# Decoupling the two spins with squares of Cholesky vectors: one N–H σ bond and one lone pair of carbamic acid with its H5–N–C–O3 dihedral at 120°

Carbamic acid (CH₃NO₂, SMILES NC(=O)O, with its heavy atoms numbered from the left), turned about its N–C bond so that the dihedral H5–N–C–O3 is 120° (from 180°). Bond lengths in Å: N–H5 1.00. We keep 4 electrons in 3 localized RHF/cc-pVDZ orbitals, and freeze the other 28. Filled in the mean field: 1 = σ(N–H5), 2 = p(N). Empty: 3 = σ*(N–H5). The exchange integrals (pq|pq) listed below are rounded up, to keep the repulsion positive.

H = Σ h_pq E_pq + ½ Σ (pq|rs) (E_pq E_rs − δ_qr E_ps), where E_pq = a†_p↑ a_q↑ + a†_p↓ a_q↓. It is defined by these rounded integrals, in units of 10 millihartree, with h_pq = h_qp and (pq|rs) = (qp|rs) = (rs|pq). Any others are zero.
h11 = −268, h22 = −214, h33 = −159, h12 = −1, h13 = −29, h23 = −1
(11|11) = 77, (11|22) = 55, (11|33) = 68, (22|22) = 63, (22|33) = 50, (33|33) = 67
(12|12) = 5, (13|13) = 17, (23|23) = 3
(11|12) = 1, (11|13) = 6, (22|13) = 13, (33|12) = 1, (33|13) = 1
(12|23) = 3

Proved bounds are rounded outwards, and the gaps between them come from the printed numbers. Means, estimates and other approximate numbers below are rounded one at a time, so a list of them can miss its exact total in the last digit, and one that shows as zero may just be small. The bounds and gains that are used to compare choices come from unrounded coefficients, so a proof with rounded ones can differ from them. Choices that are combined are tuned again together, so their gains do not simply add.

The aim is to bound the lowest energy E of 4 electrons from below. Every level has a state with two electrons of each spin. One spin then has 3 states, against 9 for both together. So the plan is to pay for the repulsion between opposite spins with squares, and to solve what is left for each spin exactly.

## A trial state

H is small enough to diagonalize numerically, so we use the ground state and its energy to choose a short trial state, allowing up to seven configurations and 26 determinants in all. For an upper bound, mix these configurations, where |220⟩ means a†_1↑ a†_1↓ a†_2↑ a†_2↓ acting on the vacuum, and so on:
φ1 = |220⟩
φ2 = |022⟩
φ3 = |202⟩
The determinant |220⟩ has the energy −2·268 − 2·214 + 77 + 63 + 4·55 − 2·5 = −614. By the Slater–Condon rules, the lower triangle of ⟨φi|H + 614|φj⟩ is
φ1: 0
φ2: 17, 192
φ3: 3, 5, 142
Take ψ = 50 φ1 − 4 φ2 − φ3. Then ⟨ψ|H + 614|ψ⟩ = −3846 and ⟨ψ|ψ⟩ = 2517, so E ≤ −614 − 3846/2517 ≤ −615.52.

## The repulsion between the spins

For one spin, let δn1 be the occupation of orbital 1 less its value in φ1, let T12 = a†_1 a_2 + a†_2 a_1, and so on, and let X_pq be δn_p for p = q and T_pq for p < q. Then
H = −250 + H↑ + H↓ + C, with C = Σ (pq|rs) X_pq↑ X_rs↓.
Here H↑ has all the terms that act only on up electrons, along with the mean field of the down electrons in φ1, and likewise H↓. Eliminate δn3, since the δn add up to zero, and factorize C by Cholesky's method, each time taking the largest remaining diagonal element among the T that excite φ1. With the vectors rounded, and their weights lowered to keep the rest positive,
C = 16.9 L1↑ L1↓ + 2.9 L2↑ L2↓ + C′
L1 = T13 + 0.29 δn1 + 0.71 δn2
L2 = T23 + T12
Exact elimination shows that the matrix of C′ is positive too, so C′ is a sum of more such terms.

## The plain squares

The square (L↑ + L↓)² shows that L↑ L↓ ≥ −½ L↑² − ½ L↓². Using this for every term cancels the repulsion within each spin too, and leaves each spin the one-electron operator
F = −192 − 53.5 δn1 − 13.5 δn2 + 33.5 δn3 + 0.5 T12 + 4 T13 − T23
Its lowest eigenvalue, rounded down and checked in exact arithmetic, gives Onsager's bound, E ≥ −250 − 2·192.21 = −634.42, which is about 18.90 below the upper bound. In φ1, each T_ia from a filled to an empty orbital has ⟨T_ia²⟩ = 1, so these squares have the mean Σ (ia|ia) = 17 + 3 = 20.

## Squares that nearly vanish

Let A be the anti-Hermitian partner of L, with a†_i a_a − a†_a a_i in place of each such T_ia, and no other terms. Then L + A annihilates φ1. For any w > 0 and any y,
w |L↑ + y A↑ + L↓/4w|² = ½ L↑ L↓ + w |L↑ + y A↑|² + L↓²/16w,
where |B|² = B†B, and the same square with the spins exchanged pays for the other half. The plain square has w = ¼ and y = 0. With y near 1, a larger w lowers φ1 less, but lowers the state that L excites more. Suppose that L has the weight K, and that the state excited by its first T lies Δ above φ1 in F. If nothing else mattered, the best values would be w = √(Δ² + K²)/4K and y = Δ/√(Δ² + K²), and would raise the bound by K + Δ − √(Δ² + K²).

That estimate takes each vector alone, and ignores all other states and terms. The last column is what each really adds to those above it, with every w and y tuned (computed, not proved).

| vector | K | Δ | estimated w | estimated gain | computed gain |
| --- | --- | --- | --- | --- | --- |
| L1 | 16.9 | 87 | 1.3 | 15.27 | 14.81 |
| L2 | 2.9 | 47 | 4.1 | 2.81 | 3.15 |

Treat L1 and L2, and keep the plain squares for the rest. Each spin is then left with the matrix F − Σ K (w |L + y A|² + L²/16w − ½ L²). Rounding can spoil the best w and y, so for a proof we tune them three times, with different safety margins, and keep the best rounded set.
Tuning gives (w, y) = (1.19, 1.01) for L1 and (w, y) = (1.45, 1.09) for L2. With one spin's occupations written in a row, the diagonal elements of its matrix are then about
110: −183.1, 101: −171.2, 011: −182.6
Its lowest eigenvector has a weight of about 0.99 on the mean field, and its lowest eigenvalue is at least −183.24. So E ≥ −250 − 2·183.24 = −616.48.

The lower bound is at most 0.96 below the upper bound. Evaluating each nonnegative part in ψ shows where that slack lies.

| part | slack |
| --- | --- |
| the squares for L1 | 0.17 |
| the squares for L2 | 0.28 |
| the plain squares for the rest of C | 0.30 |
| each spin's matrix, above its lowest eigenvalue | 0.20 |
| rounding of the total and of the rows above | 0.01 |

## Recentring

Each spin can now move away from the mean field without paying for the repulsion between the two spins' displacements. To make it pay, measure each X from a new centre x. Then
C = Σ (pq|rs) [(X↑ − x)_pq (X↓ − x)_rs + x_pq (X↑ + X↓ − x)_rs].
Treat the first term as before, with the same A, and give each spin its own linear term and half of the constant. The best centres are the means of the X in the lowest state, or mixture of states, that results.

In the present eigenvector, the largest means are about 0.01 for δn3, −0.01 for T13 and 0.17 for T23. A numerical search leads to the centres −0.01 for δn1, 0.01 for δn3, −0.01 for T12 and 0.06 for T23.
Tuning gives (w, y) = (1.19, 0.99) for L1 and (w, y) = (2, 1.04) for L2. With one spin's occupations written in a row, the diagonal elements of its matrix are then about
110: −183.1, 101: −178.5, 011: −182.4
Its lowest eigenvector has a weight of about 0.99 on the mean field, and its lowest eigenvalue is at least −183.13. So E ≥ −250 − 2·183.13 = −616.26.

The lower bound is at most 0.74 below the upper bound. Evaluating each nonnegative part in ψ shows where that slack lies.

| part | slack |
| --- | --- |
| the squares for L1 | 0.15 |
| the squares for L2 | 0.23 |
| the plain squares for the rest of C | 0.30 |
| each spin's matrix, above its lowest eigenvalue | 0.05 |
| rounding of the total and of the rows above | 0.01 |

## Result

So −616.26 ≤ E ≤ −615.52 is proved for this Hamiltonian. The window is 0.74 wide (about 7.4 millihartree), against the 1.52 by which the upper bound lies below the mean-field determinant. Diagonalizing in floating point gives E ≈ −615.57, which isn't part of the proof.

# The same method for 6 electrons in 6 orbitals of TiClO⁺

TiClO⁺, linear at the metal. It lies along z. Bond lengths in Å: Ti–O 1.60. We keep 6 electrons in 6 localized RHF/def2-SVP orbitals, and freeze the other 40. Filled in the mean field: 1 = πx(Ti–O), 2 = px(Cl), 3 = py(Cl). Empty: 4 = dx²−y²(Ti), 5 = s(Ti), 6 = πx*(Ti–O). The exchange integrals (pq|pq) listed below are rounded up, to keep the repulsion positive.

H = Σ h_pq E_pq + ½ Σ (pq|rs) (E_pq E_rs − δ_qr E_ps), where E_pq = a†_p↑ a_q↑ + a†_p↓ a_q↓. It is defined by these rounded integrals, in units of 10 millihartree, with h_pq = h_qp and (pq|rs) = (qp|rs) = (rs|pq). Any others are zero.
h11 = −207, h22 = −234, h33 = −234, h44 = −194, h55 = −159, h66 = −193, h12 = 3, h16 = −3, h26 = −6, h45 = −1
(11|11) = 61, (11|22) = 17, (11|33) = 17, (11|44) = 35, (11|55) = 27, (11|66) = 44, (22|22) = 48, (22|33) = 43, (22|44) = 25, (22|55) = 21, (22|66) = 26, (33|33) = 48, (33|44) = 25, (33|55) = 21, (33|66) = 25, (44|44) = 64, (44|55) = 32, (44|66) = 52, (55|55) = 25, (55|66) = 30, (66|66) = 54
(12|12) = 1, (14|14) = 1, (15|15) = 1, (16|16) = 13, (23|23) = 3, (26|26) = 4, (36|36) = 1, (45|45) = 2, (46|46) = 2, (56|56) = 1
(11|12) = 1, (11|16) = −12, (11|26) = −5, (22|16) = 4, (22|26) = 6, (33|16) = 4, (33|26) = 5, (44|12) = −3, (44|16) = 11, (44|26) = −7, (55|12) = −1, (55|16) = 2, (55|26) = −2, (66|12) = −2, (66|16) = 5, (66|26) = −6
(12|16) = −2, (14|46) = 1, (16|26) = −1, (23|36) = 1

The aim is to bound the lowest energy E of 6 electrons from below. Every level has a state with three electrons of each spin. One spin then has 20 states, against 400 for both together.

## A trial state

H is small enough to diagonalize numerically, so we use the ground state and its energy to choose a short trial state, allowing up to seven configurations and 26 determinants in all. For an upper bound, mix these configurations, where |↑2200↓⟩ means a†_1↑ a†_2↑ a†_2↓ a†_3↑ a†_3↓ a†_6↓ acting on the vacuum, and so on:
φ1 = |222000⟩
φ2 = |022002⟩
φ3 = |↑2200↓⟩ − |↓2200↑⟩
φ4 = |202002⟩
φ5 = |2↑200↓⟩ − |2↓200↑⟩
The determinant |222000⟩ has the energy −2·207 − 2·234 − 2·234 + 61 + 48 + 48 + 4·17 + 4·17 + 4·43 − 2·1 − 2·3 = −893. By the Slater–Condon rules, the lower triangle of ⟨φi|H + 893|φj⟩ is
φ1: 0
φ2: 13, 81
φ3: 2, 36, 80
φ4: 4, 1, 0, 104
φ5: 2, 4, −8, −22, 62
Take ψ = 50 φ1 − 9 φ2 + 2 φ3 − 2 φ4 − φ5. Then ⟨ψ|H + 893|ψ⟩ = −6185 and ⟨ψ|ψ⟩ = 2595, so E ≤ −893 − 6185/2595 ≤ −895.38.

## The repulsion between the spins

For one spin, let δn1 be the occupation of orbital 1 less its value in φ1, let T12 = a†_1 a_2 + a†_2 a_1, and so on, and let X_pq be δn_p for p = q and T_pq for p < q. Then
H = −311 + H↑ + H↓ + C, with C = Σ (pq|rs) X_pq↑ X_rs↓.
Eliminate δn6, since the δn add up to zero, and factorize C by Cholesky's method, each time taking the largest remaining diagonal element among the T that excite φ1. With the vectors rounded, and their weights lowered to keep the rest positive,
C = 12.9 L1↑ L1↓ + 3.8 L2↑ L2↓ + 0.9 L3↑ L3↓ + 0.9 L4↑ L4↓ + 0.9 L5↑ L5↓ + C′
L1 = T16 − 1.31 δn1 − 0.08 δn2 − 0.08 δn3 + 0.46 δn4 − 0.23 δn5 − 0.15 T12 − 0.08 T26
L2 = T26 − 0.09 δn1 + 3.04 δn2 + 2.79 δn3 − 0.13 δn4 + 0.96 δn5 − 0.04 T12 + 0.01 T16
L3 = T14 + T46
L4 = T15
L5 = T36 + T23
Exact elimination shows that the matrix of C′ is positive too, so C′ is a sum of more such terms.

## The plain squares

The square (L↑ + L↓)² shows that L↑ L↓ ≥ −½ L↑² − ½ L↓². Using this for every term cancels the repulsion within each spin too, and leaves each spin the one-electron operator
F = −301 − 55.5 δn1 − 46 δn2 − 44 δn3 − 58.5 δn4 − 35.5 δn5 − 40.5 δn6 + 5 T12 − 8 T16 + 6.5 T26 − T45
Its lowest eigenvalue, rounded down and checked in exact arithmetic, gives Onsager's bound, E ≥ −311 − 2·320.85 = −952.7, which is about 57.32 below the upper bound. In φ1, each T_ia from a filled to an empty orbital has ⟨T_ia²⟩ = 1, so these squares have the mean Σ (ia|ia) = 1 + 1 + 13 + 4 + 1 = 20.

## Squares that nearly vanish

The last column is what each really adds to those above it, with every w and y tuned (computed, not proved).

| vector | K | Δ | estimated w | estimated gain | computed gain |
| --- | --- | --- | --- | --- | --- |
| L1 | 12.9 | 15 | 0.4 | 8.12 | 5.57 |
| L2 | 3.8 | 5.5 | 0.4 | 2.61 | 2.20 |
| L3 | 0.9 | −3 | no room | no room | 0.01 |
| L4 | 0.9 | 20 | 5.6 | 0.88 | 0.39 |
| L5 | 0.9 | 3.5 | 1.0 | 0.79 | 0.62 |

Treat L1 and L2, and keep the plain squares for the rest.
Tuning gives (w, y) = (0.26, 0.77) for L1 and (w, y) = (0.26, 1.06) for L2. With one spin's occupations written in a row, the lowest diagonal elements of its matrix are then about
110100: −311.3, 101100: −310.3, 011100: −303.0, 100110: −301.9, 100101: −313.3, 010101: −307.7, 001101: −308.9, 000111: −300.5
Its lowest eigenvector has a weight of about 0.00 on the mean field, and its lowest eigenvalue is at least −316.97. So E ≥ −311 − 2·316.97 = −944.94.

The lower bound is at most 49.56 below the upper bound.

| part | slack |
| --- | --- |
| the squares for L1 | 4.41 |
| the squares for L2 | 1.78 |
| the plain squares for the rest of C | 3.68 |
| each spin's matrix, above its lowest eigenvalue | 39.68 |
| rounding of the total and of the rows above | 0.01 |

## Recentring

Each spin can now move away from the mean field without paying for the repulsion between the two spins' displacements. To make it pay, measure each X from a new centre x.

In the present eigenvector, the largest means are about −0.84 for δn2, 1.00 for δn4 and 0.83 for T16. With every vector treated, and the centres tuned to suit, going back to the plain square would lose about 0.15 for L3, 0.71 for L4 and 0.68 for L5 (computed, not proved). So treat L4 and L5 too. For that choice, a numerical search leads to the centres −0.13 for δn1, −0.11 for δn2, −0.01 for δn3, 0.23 for δn4, 0.02 for δn6, −0.23 for T12, −0.18 for T16, −0.01 for T26 and 0.05 for T45.
Tuning gives (w, y) = (0.36, 0.84) for L1, (w, y) = (0.34, 0.99) for L2, (w, y) = (2.4, 0.99) for L4 and (w, y) = (0.76, 1) for L5. With one spin's occupations written in a row, the lowest diagonal elements of its matrix are then about
111000: −296.6, 110100: −294.6, 101100: −292.6, 011100: −293.2, 110001: −290.4, 011001: −294.1, 010101: −294.6, 001101: −293.3
Its lowest eigenvector has a weight of about 0.98 on the mean field, and its lowest eigenvalue is at least −296.66. So E ≥ −311 − 2·296.66 = −904.32.

The lower bound is at most 8.94 below the upper bound.

| part | slack |
| --- | --- |
| the squares for L1 | 2.53 |
| the squares for L2 | 2.24 |
| the squares for L4 | 0.05 |
| the squares for L5 | 0.15 |
| the plain squares for the rest of C | 3.59 |
| each spin's matrix, above its lowest eigenvalue | 0.38 |

## Result

So −904.32 ≤ E ≤ −895.38 is proved for this Hamiltonian. The window is 8.94 wide (about 89 millihartree), against the 2.38 by which the upper bound lies below the mean-field determinant. Diagonalizing in floating point gives E ≈ −895.45, which isn't part of the proof.